Lower bounds from smaller clusters, for charges (+2, +2, −2, −1) of masses (10, 10, 1.5, 1)

Four point charges move in continuous three-dimensional space, with H = Σ pᵢ²/2mᵢ + Σᵢ<ⱼ qᵢqⱼ/rᵢⱼ and ħ = 1. Particles 1 to 4 have charges +2, +2, −2, −1 and masses 10, 10, 1.5, 1. E is the bottom of the spectrum, at zero total momentum, with identical particles symmetric in space. Labels such as 13 name groups of particles. Bound E by splitting H.

Bounds are rounded outwards (lower ones down, upper ones up). Gaps, and percentages of them, come from the printed numbers.

If H is split into pieces, E is at least the sum of their ground energies. An attraction −g/r with kinetic energy νk²/2, where the momentum k is conjugate to the separation, has the ground energy −g²/(2ν). An isolated pair has ν = 1/mᵢ + 1/mⱼ:
attracting pairs | g | ν | energy alone
13, 23 | 4 | 23/30 | −10.43
14, 24 | 2 | 1.1 | −20/11

Drop the repulsions (12, 34) and divide each particle's kinetic energy equally among its attractions. Rounded down, the pairs get ν₁₃ = ν₂₃ = 0.3833; ν₁₄ = ν₂₄ = 0.55, so E ≥ −½[2 × 16/0.3833 + 2 × 4/0.55] ≥ −49.016. Better, particle 1 gives all to 13; 2 gives all to 23; 3 gives 0.5 to 13 and 0.5 to 23; 4 gives 0.5 to 14 and 0.5 to 24. Then ν₁₃ = ν₂₃ = 13/30; ν₁₄ = ν₂₄ = 0.5, and E ≥ −½[2 × 16/(13/30) + 2 × 4/0.5] ≥ −44.924.

At zero total momentum p₁ can be eliminated, and any combination Σcₙpₙ with cⱼ − cᵢ = 1 (and c₁ = 0) is conjugate to the separation of i and j. A semidefinite program picks
k₁₃ = 0.409p₂ + p₃ + 0.247p₄, ν₁₃ = 0.564
k₁₄ = 0.098p₂ + 0.059p₃ + p₄, ν₁₄ = 0.577
k₂₃ = −0.409p₂ + 0.591p₃ − 0.161p₄, ν₂₃ = 0.564
k₂₄ = −0.098p₂ − 0.039p₃ + 0.902p₄, ν₂₄ = 0.577
To three decimals, Σνk² is 0.2p₂² + 0.764p₃² + 1.095p₄² + 0.2p₂·p₃ + 0.199p₂·p₄ + 0.199p₃·p₄, and twice the kinetic energy is 0.2p₂² + 0.767p₃² + 1.1p₄² + 0.2p₂·p₃ + 0.2p₂·p₄ + 0.2p₃·p₄. Unrounded, the latter minus the former is positive semidefinite. So E ≥ −½[2 × 16/0.564 + 2 × 4/0.577] ≥ −35.302.

A triple can also keep part of a repulsion. Each takes a positive part of the kinetic form, which fixes its three ν (rounded here, with their shares of the isolated values; the rest of each is spent in triples that lack that pair). Its energy is at least inf (hφ)/φ for its Hamiltonian h and any φ > 0 (Barta). Here log φ is a polynomial of 255 terms in compactified distances, and Bernstein expansions verify the infimum. With optimized shares:
134 (and likewise 234): potential −0.68/r₁₃ − 1.32/r₁₄ + 1/r₃₄, with ν₁₃ = 0.1308 (17%), ν₁₄ = 0.4248 (39%), ν₃₄ = 0.2051 (12%). Its pair 14 alone would have −2.051, and the triple is above −2.0639.
123: potential −3.32/r₁₃ − 3.32/r₂₃ + 3.76/r₁₂, with ν₁₃ = 0.6255 (82%), ν₂₃ = 0.6255 (82%), ν₁₂ = 0.0454 (23%). Its pair 13 alone would have −8.811, and the triple is above −9.1021.
124: potential −0.68/r₁₄ − 0.68/r₂₄ + 0.24/r₁₂, with ν₁₄ = 0.4600 (42%), ν₂₄ = 0.4600 (42%), ν₁₂ < 0.0001. Its pair 14 alone would have −0.5026, and the triple is above −1.1209.
So E ≥ −2 × 2.0639 − 9.1021 − 1.1209 ≥ −14.351.

From above, 200 correlated Gaussians give E ≤ −13.241, in ball arithmetic. Relative to that energy:
pieces | E ≥ | gap | seconds
pairs, equal shares | −49.016 | 270% | –
pairs, tuned shares | −44.924 | 239% | –
pairs, mixed momenta | −35.302 | 167% | 0.03
triples | −14.351 | 8.4% | 61
Thus −14.351 ≤ E ≤ −13.241, from the row for triples. Triples close 95% of the gap that pairs leave.

The rest is uncertified. The triples' own trial energies add up to −14.257, so up to about 8.5% of their gap comes from bounding them, and the rest from the splitting. With the repulsions dropped, the best triples would give about −33.8. In the Gaussian state the repulsion is 8.24 (12) and 2.88 (34), or 50% of the pairs' gap of 22.061. Each triple's mean in that state exceeds its bound. The last column is the loss, relative to |E|, of the best splitting without that triple and its copies.
triple | mean | excess, over all copies | loss without it
134 (×2) | −1.6737 | 0.7804 | 21%
123 | −8.9171 | 0.1850 | 108%
124 | −0.9768 | 0.1441 | 1.0%

The relaxations' optimal ⟨1/r⟩, beside the Gaussian state's:
pairs | coupling | pairs' optimum | triples' optimum | Gaussians
12 | +4 | dropped | 1.9 | 2.06
13, 23 | −4 | 7.09 | 3.8 | 3.88
14, 24 | −2 | 3.47 | 2.0 | 1.65
34 | +2 | dropped | 1.1 | 1.44